Cluster expansion of a lattice gas on the ruby lattice: how to share the energy among clusters

The infinite ruby lattice has sites (−1,−1), (2,−1), (1,1), (3,1), (−1,2), (1,3), repeated with periods (5,0) and (0,5), with metric R² = x² + xy + y². Each site has an occupation n = 0 or 1, and H = Σ V nᵢnⱼ + Σ W nᵢnⱼnₖ − Σ μ nᵢ, counting each pair once, with couplings labelled by symmetry class. W₁ acts on every image of the equilateral triangle (1,1), (3,1), (1,3) (1/3 per site). W₂ acts on every image of the right triangle (2,−1), (1,1), (3,1) (2 per site).

class | R² | example | pairs per site
1 | 3 | (2,−1) to (1,1) | 1
2 | 4 | (1,1) to (3,1) | 1
4 | 9 | (−2,1) to (1,1) | 1

Bound the ground-state energy per site, E₀, for (V₁, V₂, V₄, W₁, W₂, μ) = (−10, 10, 10, 3, 5, 22), (5, 4, 1, 2, 1, 21) and (4, 1, 2, −2, 2, 18).

With spatial averages θ = ⟨n⟩, P = ⟨nᵢnⱼ⟩ and T = ⟨nᵢnⱼnₖ⟩, the energy per site is E = V₁P₁ + V₂P₂ + V₄P₄ + (1/3)W₁T₁ + 2W₂T₂ − μθ. If a cluster's energy ε averages to E over its symmetry images, then E₀ ≥ min ε. Equal shares divide each coefficient by the number of such terms in the cluster. Optimized shares, from a linear program, move weight between terms that are congruent under the lattice's symmetries. Consistent marginals also allow differences of congruent products that are not in H, which average to zero too. Every bound is checked exactly on all states. The clusters need not be nested, and a site's letter also stands for its value.

sites | cluster | terms in θ, P₁, P₂, P₄, T₁, T₂ | states up to symmetry
5 | a (2,−1), b (1,1), c (3,1), d (−1,2), e (1,3) | 5, 2, 3, 1, 1, 2 | 20
7 | a (2,−1), b (4,−1), c (1,1), d (3,1), e (−1,2), f (1,3), g (−1,4) | 7, 4, 5, 1, 1, 8 | 72
9 | a (2,−1), b (4,−1), c (1,1), d (3,1), e (−1,2), f (4,2), g (1,3), k (−1,4), l (2,4) | 9, 6, 6, 3, 1, 12 | 104
12 | a (4,−3), b (2,−1), c (4,−1), d (1,1), e (3,1), f (−1,2), g (4,2), k (1,3), l (−3,4), m (−1,4), o (2,4), p (4,4) | 12, 6, 12, 3, 4, 12 | 752

The 5-site cluster can be checked by hand. The table below lists its states up to symmetry, with their sums of the terms in θ, P₁, P₂, P₄, T₁, T₂, and their energies.
For (−10, 10, 10, 3, 5, 22), equal shares for (θ, P₁, P₂, P₄, T₁, T₂) are (−22/5, −5, 10/3, 10, 1, 5), which gives ε₁ ≥ −223/15. Adding −(22/45)(c + e) − (44/15)(a + d) + (308/45)b + (14/9)ce − (7/9)(bc + be), which averages to 0, gives ε₁′ ≥ −110/9.
For (5, 4, 1, 2, 1, 21), equal shares are (−21/5, 5/2, 4/3, 1, 2/3, 1), which gives ε₂ ≥ −217/15. Adding (19/10)(c + e) − (19/5)b, which averages to 0, gives ε₂′ ≥ −32/3.
For (4, 1, 2, −2, 2, 18), equal shares are (−18/5, 2, 1/3, 2, −2/3, 2), which gives ε₃ ≥ −181/15. Adding (8/5)(c + e) − (2/5)(a + d) − (12/5)b, which averages to 0, gives ε₃′ ≥ −29/3.

abcde | sums of its terms | 15ε₁ | 9ε₁′ | 30ε₂ | 30ε₂′ | 15ε₃ | 3ε₃′
00000 | 0, 0, 0, 0, 0, 0 | 0 | 0 | 0 | 0 | 0 | 0
00001 | 1, 0, 0, 0, 0, 0 | −66 | −44 | −126 | −69 | −54 | −6
00010 | 1, 0, 0, 0, 0, 0 | −66 | −66 | −126 | −126 | −54 | −12
00011 | 2, 0, 0, 0, 0, 0 | −132 | −110 | −252 | −195 | −108 | −18
00101 | 2, 0, 1, 0, 0, 0 | −82 | −44 | −212 | −98 | −103 | −11
00110 | 2, 0, 0, 0, 0, 0 | −132 | −110 | −252 | −195 | −108 | −18
00111 | 3, 0, 1, 0, 0, 0 | −148 | −110 | −338 | −224 | −157 | −23
01000 | 1, 0, 0, 0, 0, 0 | −66 | 22 | −126 | −240 | −54 | −18
01001 | 2, 0, 1, 0, 0, 0 | −82 | 1 | −212 | −269 | −103 | −23
01010 | 2, 1, 0, 0, 0, 0 | −207 | −89 | −177 | −291 | −78 | −24
01011 | 3, 1, 1, 0, 0, 1 | −148 | −65 | −233 | −290 | −97 | −23
01101 | 3, 0, 3, 0, 1, 0 | −33 | 33 | −238 | −238 | −157 | −29
01110 | 3, 1, 1, 0, 0, 0 | −223 | −110 | −263 | −320 | −127 | −29
01111 | 4, 1, 3, 0, 1, 1 | −99 | −33 | −259 | −259 | −151 | −29
10010 | 2, 0, 0, 1, 0, 0 | 18 | −42 | −222 | −222 | −78 | −18
10011 | 3, 0, 0, 1, 0, 0 | −48 | −86 | −348 | −291 | −132 | −24
10111 | 4, 0, 1, 1, 0, 0 | −64 | −86 | −434 | −320 | −181 | −29
11010 | 3, 2, 0, 1, 0, 0 | −198 | −110 | −198 | −312 | −72 | −24
11011 | 4, 2, 1, 1, 0, 1 | −139 | −86 | −254 | −311 | −91 | −23
11111 | 5, 2, 3, 1, 1, 2 | −15 | −9 | −250 | −250 | −115 | −23

For (−10, 10, 10, 3, 5, 22), take vacancies only where 2x + y ≡ 3 mod 5 (6-site cell). Its moments (θ, P₁, P₂, P₄, T₁, T₂) are (2/3, 1/2, 1/3, 1/3, 0, 1/6), so E₀ ≤ −34/3. The table gives a lowest state of each cluster under equal shares, and its lower bounds. Gaps, in brackets, are relative to the ordering energy (a uniformly random configuration’s energy minus this one’s), −57/8 + 34/3 = 101/24. An entry “same” repeats the bound to its left.

sites | lowest state | equal | optimized | marginals
5 | 01110 | −223/15 (84%) | −110/9 (21%) | same
7 | 0101011 | −109/7 (101%) | −71/6 (12%) | −35/3 (7.9%)
9 | 010110101 | −235/18 (41%) | −35/3 (7.9%) | same
12 | 101011011011 | −83/6 (59%) | −35/3 (7.9%) | same

So −35/3 ≤ E₀ ≤ −34/3. On 5 sites equal shares pick 01110, which, averaged over the cluster's symmetries, gives ⟨b⟩ = 1 but ⟨c⟩ = 1/2, although these are congruent. On 7 sites optimized shares still allow 0011100 (1/3), 0101101 (1/3), 0101110 (1/6) and 0110100 (1/6), which give ⟨af⟩ = 5/12 but ⟨bf⟩ = 1/4.

For (5, 4, 1, 2, 1, 21), take vacancies only at (−1,−1), (1,1), (2,4), (3,6), with periods (5,0), (−5,10) (12-site cell). Its moments are (2/3, 1/3, 1/3, 1/3, 0, 1/6), so E₀ ≤ −31/3. Gaps, in brackets, are relative to the ordering energy, −23/3 + 31/3 = 8/3. Consistent marginals gain nothing over optimized shares on these clusters.

sites | lowest state | equal | optimized
5 | 10111 | −217/15 (155%) | −32/3 (13%)
7 | 1101111 | −58/5 (48%) | −31/3
9 | 110011111 | −34/3 (38%) | −31/3
12 | 101100101111 | −23/2 (44%) | −31/3

So E₀ = −31/3.

For (4, 1, 2, −2, 2, 18), take vacancies only at (−1,−1), (1,1), (8,1), (4,2), (1,8), with periods (5,5), (−5,10) (18-site cell). Its moments are (13/18, 4/9, 1/2, 4/9, 1/3, 2/9), so E₀ ≤ −55/6. Gaps, in brackets, are relative to the ordering energy, −41/6 + 55/6 = 7/3. Consistent marginals gain nothing over optimized shares on these clusters.

sites | lowest state | equal | optimized
5 | 10111 | −181/15 (124%) | −29/3 (21%)
7 | 0101111 | −697/70 (34%) | −55/6
9 | 110011011 | −19/2 (14%) | −55/6
12 | 111001101111 | −45/4 (89%) | −55/6

So E₀ = −55/6.

The linear programs for the two largest clusters took 0.05 s on 9 sites and 0.3 s on 12 sites.